The best shape of cluster for the extended Hubbard model on a chain with triangles and two sites per cell at n = 5/4

Spin-½ electrons move on an infinite one-dimensional lattice with sites A and B in each cell. Each cell's bonds, with the far end's cell offset in brackets, are of three types:
  α: A–B
  β: A–B(1), B–A(1)
  γ: B–B(1)
Coordination numbers are 3 for A, and 5 for B.

  H = Σ_bonds [−t T_ij + V n_i n_j] + Σ_sites U d_i,

with T_ij = Σ_σ (c†_iσ c_jσ + h.c.), n_i = n_i↑ + n_i↓ and d_i = n_i↑ n_i↓. Here t = 1, V = 2 and U = 16. There are n = 5/4 electrons per site, or 5/2 per cell, and e is the ground-state energy per site.

Which of these clusters of six sites gives the highest lower bound on e? Sites are named by position, so B1 is site B of cell 1.
  (a) A0 B0 A1 B2 B3 B4
  (b) A0 A1 B1 A2 B3 B4
  (c) A0 B1 A2 A3 B3 B4
  (d) B0 A1 A2 B2 B3 B4
  (e) A0 B0 B1 B2 A3 B3
  (f) A0 A1 B1 A2 B2 A3
  (g) A0 A1 B1 A2 B2 B3
  (h) B0 A1 B1 A2 B2 B3
  (i) A0 B0 A1 B1 A2 B2

Bounds are rounded outwards (lower ones down, upper ones up). Gaps come from the printed numbers.

Averaging a ground state over the lattice's symmetries keeps its energy and gives equivalent terms equal means. So if a cluster operator h has the same total coefficient, for each type of term, as one cell of H − μ Σ n_i, then 2e − 2.5μ = ⟨h⟩, which is at least the lowest level λ of h over all sectors of particle number and Sᶻ. Each bound has its own best μ, and a cluster's means refer to a mixture of the lowest states of h with the right density. A cell has one α bond, two β bonds and one γ bond, so with the sites numbered as listed, equal weights are:
cluster | bonds | shape | weight of a bond (α, β, γ) | of a site (A, B)
(a) | α 12, β 23 34, γ 45 56 | path | 1, 1, 1/2 | 1/2, 1/4
(b) | α 23, β 13 34 45, γ 56 | tree | 1, 2/3, 1 | 1/3, 1/3
(c) | α 45, β 12 23 35 46, γ 56 | triangle, three dangling sites | 1, 1/2, 1 | 1/3, 1/3
(d) | α 34, β 12 24 35, γ 45 56 | triangle, three dangling sites | 1, 2/3, 1/2 | 1/2, 1/4
(e) | α 12 56, β 13 45, γ 23 34 46 | two triangles | 1/2, 1, 1/3 | 1/2, 1/4
(f) | α 23 45, β 13 25 34 56, γ 35 | two triangles, two dangling sites | 1/2, 1/2, 1 | 1/4, 1/2
(g) | α 23 45, β 13 25 34 46, γ 35 56 | three triangles, one dangling site | 1/2, 1/2, 1/2 | 1/3, 1/3
(h) | α 23 45, β 12 25 34 46, γ 13 35 56 | four triangles | 1/2, 1/2, 1/3 | 1/2, 1/4
(i) | α 12 34 56, β 14 23 36 45, γ 24 46 | four triangles | 1/3, 1/2, 1/2 | 1/3, 1/3

Upper bounds come from trial states. Uncorrelated sites, filled at random so as to minimize just the on-site terms, have energy 10.25. A Hartree–Fock state in a doubled cell (local spins up to 0.46, a net spin of 0.13 per site, densities that differ by up to 0.77 on equivalent sites) gives e ≤ 9.1948. Matrix-product states of bond dimension 16, 40 and 100 give e ≤ 9.0530, 9.0358 and 9.0313. A gap is the distance from a lower bound to 9.0313, relative to the energy 10.25 − 9.0313 = 1.2187 gained over the uncorrelated sites.

Each bound is at its best μ. N lists the particle numbers in one optimal mixture, with uncertified probabilities.
cluster | equal weights | optimized weights | gap | N | seconds
(a) | 6.9519 | 8.0869 | 77% | 7 (0.929), 8 (0.069), others (0.002) | 0.9
(b) | 7.2409 | 8.0177 | 83% | 7 (0.50), 8 (0.50) | 0.8
(c) | 7.7961 | 8.6430 | 32% | 7 (0.50), 8 (0.50) | 0.9
(d) | 7.3718 | 8.6515 | 31% | 7 (0.90), 8 (0.10) | 1
(e) | 8.1589 | 8.6207 | 34% | 7 (0.89), 8 (0.11) | 0.4
(f) | 8.4517 | 8.7918 | 20% | 8 (0.998), others (0.002) | 0.4
(g) | 8.3493 | 8.8657 | 14% | 7 (0.50), 8 (0.50) | 0.9
(h) | 8.5372 | 8.8565 | 14% | 7 (0.93), 8 (0.07) | 0.6
(i) | 8.4834 | 8.9054 | 10% | 7 (0.50), 8 (0.50) | 0.6

Cluster (i) is best after optimization, while with equal weights (h) is best. Reweighting helps (d) most, by 1.2797.

The weights of (b), at μ = 21.9, round to
  h = −T_23 − 0.38 T_13 − 0.53 T_34 − 1.09 T_45 − T_56 + 1.16 d_1 + 7.39 d_2 + 7.45 d_4 + 6.79 d_3 + 6.67 d_5 + 2.54 d_6 + 2 n_2 n_3 + 1.11 n_1 n_3 + 1.36 n_3 n_4 + 1.53 n_4 n_5 + 2 n_5 n_6 − 2.22 n_1 − 9.49 n_2 − 10.19 n_4 − 10.65 n_3 − 7.97 n_5 − 3.28 n_6.
With 0, 1, 2, … electrons the lowest levels are about 0.00, −11.47, −21.35, −28.69, −35.20, −37.08, −38.33, −38.714, −38.715, −37.80, −35.43, −30.05, −23.60. The proved minimum gives e ≥ [−38.7146 + 21.9 × 2.5]/2 = 8.0177.

The weights of (g), at μ = 22.56, round to
  h = −0.43 T_23 − 0.57 T_45 − 0.27 T_13 − 0.45 T_25 − 0.68 T_34 − 0.6 T_46 − 0.76 T_35 − 0.24 T_56 + 1.82 d_1 + 5.24 d_2 + 8.94 d_4 + 9.16 d_3 + 5.47 d_5 + 1.37 d_6 + 1.21 n_2 n_3 + 0.79 n_4 n_5 + 1.5 n_1 n_3 + 1.19 n_2 n_5 + 2.07 n_3 n_4 − 0.76 n_4 n_6 + 1.29 n_3 n_5 + 0.71 n_5 n_6 − 3.43 n_1 − 7.82 n_2 − 11.31 n_4 − 13.79 n_3 − 8.19 n_5 − 0.58 n_6.
The levels are about 0.00, −14.14, −23.89, −30.65, −35.28, −37.22, −38.38, −38.667, −38.671, −38.55, −38.22, −34.05, −26.24. The proved minimum gives e ≥ [−38.6706 + 22.56 × 2.5]/2 = 8.8647. A separate certificate, not shown, has less rounded coefficients, and its own minimum over all particle numbers gives 8.8657.

For (i), at μ = 22.58, h is the sum over rows of the coefficient times the average of the operators.
operators | equal share | mean at equal shares (uncertified) | optimized coefficient, rounded
T_ij on α bonds, total −1:
  T_12, T_56 | 2/3 | 0.33 | −0.48
  T_34 | 1/3 | 0.42 | −0.52
T_ij on β bonds, total −2:
  T_14, T_45 | 1/2 | 0.93 | −0.78
  T_23, T_36 | 1/2 | 0.68 | −1.22
d_i on A, total 16:
  d_1, d_5 | 2/3 | 0.70 | 7.52
  d_3 | 1/3 | 0.23 | 8.48
d_i on B, total 16:
  d_2, d_6 | 2/3 | 0.18 | 6.22
  d_4 | 1/3 | 0.02 | 9.78
n_i n_j on α bonds, total 2:
  n_1 n_2, n_5 n_6 | 2/3 | 1.94 | 0.65
  n_3 n_4 | 1/3 | 0.65 | 1.35
n_i n_j on β bonds, total 4:
  n_1 n_4, n_4 n_5 | 1/2 | 0.87 | 4.45
  n_2 n_3, n_3 n_6 | 1/2 | 1.35 | −0.45
n_i on A, total −22.58:
  n_1, n_5 | 2/3 | 1.70 | −13.01
  n_3 | 1/3 | 1.21 | −9.57
n_i on B, total −22.58:
  n_2, n_6 | 2/3 | 1.16 | −6.07
  n_4 | 1/3 | 0.57 | −16.51
The terms that leave no choice add −(T_24 + T_46)/2 + 2(n_2 n_4 + n_4 n_6)/2.
The levels are about 0.00, −16.62, −25.39, −30.98, −34.12, −36.55, −38.26, −38.639, −38.645, −38.44, −37.15, −35.33, −26.32. The proved minimum gives e ≥ [−38.6451 + 22.58 × 2.5]/2 ≥ 8.9024. A separate certificate with less rounded coefficients gives 8.9054. Equal weights let ⟨n_1 n_2⟩ exceed ⟨n_3 n_4⟩ by 1.29, and the optimum brings both to about 1.49.

The gap 0.1259 of (i) splits among the terms of H by the difference of their uncertified means:
term | coefficient per site | mean in the bound | in the best trial state | part of the gap
T_ij on α bonds | −0.5 | 0.3244 | 0.4293 | −0.052
T_ij on β bonds | −1 | 0.6878 | 0.4927 | 0.195
T_ij on γ bonds | −0.5 | 0.3304 | 0.1993 | 0.066
d_i on A | 8 | 0.4765 | 0.4826 | 0.049
d_i on B | 8 | 0.0819 | 0.0630 | −0.151
n_i n_j on α bonds | 1 | 1.4852 | 1.4797 | −0.006
n_i n_j on β bonds | 2 | 1.4631 | 1.4794 | 0.033
n_i n_j on γ bonds | 1 | 1.0421 | 1.0346 | −0.008

Two shapes can share H, each adding its own λ. Pairing (i) with (a), (b), (c), (d), (e), (f), (g) or (h) gains nothing at this precision.

Result: 8.9054 ≤ e ≤ 9.0313, a gap of 10%. The lower bound comes from the separate certificate for cluster (i). The best mean-field energy found, 9.1948, is too high by 0.1635 to 0.2894.

With U and V set to zero, the optimized bounds become (a) −2.4994, (b) −2.5392, (c) −1.7411, (d) −1.7297, (e) −1.7122, (f) −1.7321, (g) −1.5444, (h) −1.5702 and (i) −1.5916, so now (g) is best.